Ising model on the lattice of A15 chains, with J₁, J₂, J₃, J₄′ and h

The infinite lattice of A15 chains has sites (0,2,−1), (2,−1,0), (2,1,0), (0,2,1), (−1,0,2), (1,0,2), repeated with periods (4,0,0), (0,4,0) and (0,0,4), with metric R² = x² + y² + z². Each site has a spin σ = ±1, and H = Σ J σᵢσⱼ − Σ h σᵢ, counting each pair once, with couplings labelled by symmetry class.

class | R² | example | pairs per site
1 | 4 | (2,−1,0) to (2,1,0) | 1
2 | 6 | (2,1,0) to (0,2,1) | 4
3 | 14 | (−2,1,0) to (1,0,2) | 8
4′ | 16 | (2,−3,0) to (2,1,0), a site at its midpoint | 1

Bound the ground-state energy per site, E₀, for (J₁, J₂, J₃, J₄′, h) = (−8, −5, 4, 8, 2), (4, 3, −2, 2, 1), (4, 3, −2, 1, 12) and (8, 3, 1, 1, 30).

With spatial averages M = ⟨σ⟩ and C = ⟨σᵢσⱼ⟩, the energy per site is E = J₁C₁ + 4J₂C₂ + 8J₃C₃ + J₄′C₄′ − hM. An inequality that holds in every state of a small cluster can be averaged over all the cluster's symmetry images. That makes it a linear constraint on these moments in any configuration, periodic or not. Below, a, b, c, … are the values on a cluster's sites, in order, and brackets give the classes of their pairs. Each step adds a constraint that the last optimum violates, and minimizes E again. The steps were picked from a wider search, with the final certificate known.

For (−8, −5, 4, 8, 2), E = −2M − 8C₁ − 20C₂ + 32C₃ + 8C₄′. Term by term, E ≥ −70 at the moments (M, C₁, C₂, C₃, C₄′) = (1, 1, 1, −1, −1).
On the pair a (2,−3,0), b (2,1,0) [in class 4′], L₁ = ⟨(1−a)(1−b)⟩ = 1 − 2M + C₄′ ≥ 0. It was −2 at the last optimum; now linear programming gives E ≥ −68 at (0, 1, 1, −1, −1).
On the equilateral triangle a (0,2,−1), b (−2,−1,0), c (1,0,2) [all pairs in class 3], ⟨(a+b+c)²⟩ = 3 + 6C₃ ≥ 1, as the sum is odd, so L₂ = 1 + 3C₃ ≥ 0. It was −2; now E ≥ −140/3 at (0, 1, 1, −1/3, −1).
On (−2,1,0), (0,2,1), (1,0,2) [ab, bc in class 2; ac in 3], (a−b+c)² ≥ 1 gives L₃ = 1 − 2C₂ + C₃ ≥ 0. It was −4/3; now E ≥ −100/3 at (0, 1, 1/3, −1/3, −1).
On (2,−1,0), (2,1,0), (2,3,0) [ab, bc in 1; ac in 4′], (a−b+c)² ≥ 1 gives L₄ = 1 − 2C₁ + C₄′ ≥ 0. It was −2; now E ≥ −76/3 at (0, 0, 1/3, −1/3, −1).
The certificate is E + 76/3 = L₁ + (22/3)L₂ + 10L₃ + 4L₄ + 3(1 + C₄′), in which no term is negative. From above, a search of periodic cells suggests σ = −1 only at (3,0,−2), (2,−1,0), (2,1,0), (−2,3,0), (0,−2,1), (0,2,1), (−1,0,2), (1,0,2), (1,4,2), (0,−2,3), (0,2,3), (2,1,4), with periods (4,4,4), (4,−4,4), (−4,4,4) (24-site cell). Per cell 12 of 24, 32 of 96, 128 of 192 and 24 of 24 pairs are antiparallel, which matches the optimum, so E₀ = −76/3.
Relative to the ordering energy (a uniformly random configuration’s energy minus this one’s), 76/3, the gap went 176%, 168%, 84%, 32%, 0, and dropping one constraint reopens it to 7.9% (L₁), 58% (L₂), 53% (L₃) or 32% (L₄). For general couplings the multipliers are h/2 on L₁, (2J₂ + 8J₃)/3 on L₂, −2J₂ on L₃, −J₁/2 on L₄ and (J₁ + 2J₄′ − h)/2 on (1 + C₄′). Varying J₄′ alone, the proof holds for J₄′ ≥ 5. Below 5 the structure is beaten by σ = −1 only where y + z ≡ 1, 3 mod 8 (12-site cell), with moments (1/3, 1/3, 1/3, −1/3, −1/3).

For (4, 3, −2, 2, 1), E = −M + 4C₁ + 12C₂ − 16C₃ + 2C₄′. With L₁ to L₄, E ≥ −34 at (0, −1, −1, 1, −1).
On (−2,−1,0), (0,2,1), (1,0,2) [bc in 2; ab, ac in 3], (b+c−a)² ≥ 1 gives L₅ = 1 + C₂ − 2C₃ ≥ 0. It was −2; now E ≥ −18 at (0, −1, −1, 0, −1).
On the sites of L₄, (a+b+c)² ≥ 1 gives L₆ = 1 + 2C₁ + C₄′ ≥ 0. It was −2; now E ≥ −15 at (1, −1, −1, 0, 1).
On (2,−1,0), (2,1,0) [in class 1], L₇ = ⟨(1−a)(1−b)⟩ = 1 − 2M + C₁ ≥ 0. It was −2; now E ≥ −43/3 at (1/3, −1/3, −1, 0, −1/3).
On (2,1,0), (0,2,1), (1,0,2) [all pairs in class 2], (a+b+c)² ≥ 1 gives L₈ = 1 + 3C₂ ≥ 0. It was −2; now E ≥ −35/3 at (1/3, −1/3, −1/3, 1/3, −1/3).
On the tetrahedron a (2,−1,0), b (2,1,0), c (1,0,2), d (3,0,2) [ab, cd in 1; ac, ad, bc, bd in 2], ⟨(a+b+c+d−1)²⟩ = 5 − 8M + 4C₁ + 8C₂ ≥ 1, so L₉ = 1 − 2M + C₁ + 2C₂ ≥ 0. It was −2/3; now E ≥ −103/9 at (1/9, −1/9, −1/3, 1/3, −7/9).
The certificate is E + 103/9 = (1/6)L₁ + 8L₅ + (11/6)L₆ + (10/9)L₈ + (1/3)L₉. Take σ = −1 only where 3x + 3y + 2z ≡ 0, 1, 3, 9, 11, 12, 17, 19 mod 24 (36-site cell). Per cell 20 of 36, 96 of 144, 96 of 288 and 32 of 36 pairs are antiparallel, which matches the optimum, so E₀ = −103/9.
Relative to the ordering energy, 103/9, the gap went 197%, 57%, 31%, 25%, 1.9%, 0, and dropping one constraint reopens it to 0.49% (L₁), 93% (L₅), 31% (L₆), 18% (L₈) or 1.9% (L₉). As C₁ = −1/9 − (1/3)L₁ + (1/3)L₆ − (2/9)L₈ + (1/3)L₉, any configuration within ε of E₀ has −1/9 − 2ε ≤ C₁ ≤ −1/9 + ε.

For (4, 3, −2, 1, 12), E = −12M + 4C₁ + 12C₂ − 16C₃ + C₄′. With L₁ to L₉, E ≥ −15 at (1, 1, 0, 1/2, 1).
On (2,1,0), (0,2,1) [in class 2], L₁₀ = ⟨(1−a)(1−b)⟩ = 1 − 2M + C₂ ≥ 0. It was −1; now E ≥ −14 at (1/2, 0, 0, 1/2, 0).
The certificate is E + 14 = L₁ + 8L₅ + (5/2)L₇ + (3/2)L₉ + L₁₀. Take σ = −1 only at (−1,0,−2), (2,−1,0), (0,2,1), (5,0,2), (0,−2,3), (2,1,4), with periods (4,4,4), (4,−4,4), (−4,4,4) (24-site cell). Per cell 12 of 24, 48 of 96, 48 of 192 and 12 of 24 pairs are antiparallel, which matches the optimum, so E₀ = −14.
Relative to the ordering energy, 14, the gap went 7.1%, 0, and dropping one constraint reopens it to 7.1% (L₁), 64% (L₅), 36% (L₇), 7.1% (L₉) or 7.1% (L₁₀). The simpler choice of σ = −1 only where 2x + y + z ≡ 1, 3 mod 8 (12-site cell) has moments (1/3, 1/3, −1/3, 1/3, −1/3), so the certificate's nonzero term is L₇ = 2/3, and it lies (5/2)·(2/3) = 5/3 above the lower bound.

For (8, 3, 1, 1, 30), E = −30M + 8C₁ + 12C₂ + 8C₃ + C₄′. With L₁ to L₁₀, E ≥ −53/3 at (1/2, 0, 0, −1/3, 0).
On (−2,1,0), (1,0,2) [in class 3], L₁₁ = ⟨(1−a)(1−b)⟩ = 1 − 2M + C₃ ≥ 0. It was −1/3; now E ≥ −47/3 at (1/3, −1/3, 0, −1/3, −1/3).
On a (0,2,−1), b (2,−1,0), c (2,1,0), d (2,3,0), e (0,2,1) [ae, bc, cd in 1; ac, ad, ce, de in 2; ab, be in 3; bd in 4′], ⟨(a+b+c+d+e−2)²⟩ = 9 − 20M + 6C₁ + 8C₂ + 4C₃ + 2C₄′ ≥ 1, so L₁₂ = 4 − 10M + 3C₁ + 4C₂ + 2C₃ + C₄′ ≥ 0. It was −4/3; now E ≥ −43/3 at (1/3, −1/3, 0, −1/3, 1).
On a (0,2,−1), b (2,−1,0), c (2,1,0), d (0,2,1), e (−1,0,2) [ad, bc in 1; ac, cd, de in 2; ab, ae, bd, be, ce in 3], ⟨(a+b+c+d+e−2)²⟩ = 9 − 20M + 4C₁ + 6C₂ + 10C₃ ≥ 1, so L₁₃ = 4 − 10M + 2C₁ + 3C₂ + 5C₃ ≥ 0. It was −5/3; now E ≥ −64/5 at (1/2, 0, 0, 1/5, 3/5).
On a (0,2,−1), b (2,−1,0), c (2,1,0), d (0,2,1), e (−1,0,2), f (1,0,2) [ad, bc, ef in 1; ac, bf, cd, cf, de, df in 2; ab, ae, af, bd, be, ce in 3], ⟨(a+b+c+d+e+f−3)²⟩ = 15 − 36M + 6C₁ + 12C₂ + 12C₃ ≥ 1, so L₁₄ = 7 − 18M + 3C₁ + 6C₂ + 6C₃ ≥ 0. It was −4/5; now E ≥ −37/3 at (1/3, −1/3, 0, 0, 1/3).
On a (0,2,−1), b (2,−1,0), c (2,1,0), d (2,3,0), e (0,2,1), f (−1,0,2), g (1,0,2), k (3,0,2), add these lines, whose means follow the arrows:
  −2k − 3(d + f) − 4(a + b + e + g) − 6c → −30M
  2(ae + bc + cd) + fg + gk → 8C₁
  2(ac + ce + cg) + ad + bg + bk + ck + de + ef + eg → 13C₂
  ab + af + ag + be + bf + cf + dg + dk → 8C₃
  bd → C₄′
Over 2⁸ states the least sum is −12, so L₁₅ = 12 − 30M + 8C₁ + 13C₂ + 8C₃ + C₄′ ≥ 0. It was −1/3; now E ≥ −145/12 at (3/8, −1/4, 1/12, 0, 1/6).
The certificate is E + 145/12 = (9/16)L₇ + (1/4)L₁₂ + (1/8)L₁₃ + (7/48)L₁₄ + (3/4)L₁₅. Take σ = −1 only at (2,1,−4), (1,0,−2), (0,−2,−1), (2,7,0), (0,2,1), (3,−4,2), (3,0,2), (3,4,2), (1,0,6), with periods (4,0,0), (0,8,−4), (0,4,8) (30-site cell). Per cell 18 of 30, 56 of 120, 112 of 240 and 8 of 30 pairs are antiparallel, and the moments are (2/5, −1/5, 1/15, 1/15, 7/15), so −145/12 ≤ E₀ ≤ −59/5. The gap, (1/4)·(4/15) + (1/8)·(2/15) + (3/4)·(4/15) = 17/60, comes from L₁₂ = 4/15, L₁₃ = 2/15 and L₁₅ = 4/15. The search did not close it.
Relative to the ordering energy, 59/5, the gap went 50%, 33%, 21%, 8.5%, 4.5%, 2.4%, and dropping one constraint widens it to 6.9% (L₇), 2.9% (L₁₂), 3.1% (L₁₃), 3.4% (L₁₄) or 4.5% (L₁₅). The simpler choice of σ = −1 only where x − y ≡ 3 mod 4 (6-site cell) has moments (1/3, −1/3, 0, 0, 1), so the certificate's nonzero terms are L₁₂ = 2/3 and L₁₅ = 1/3, and it lies (1/4)·(2/3) + (3/4)·(1/3) = 5/12 above the lower bound.

The searches whose results were kept took 1 s.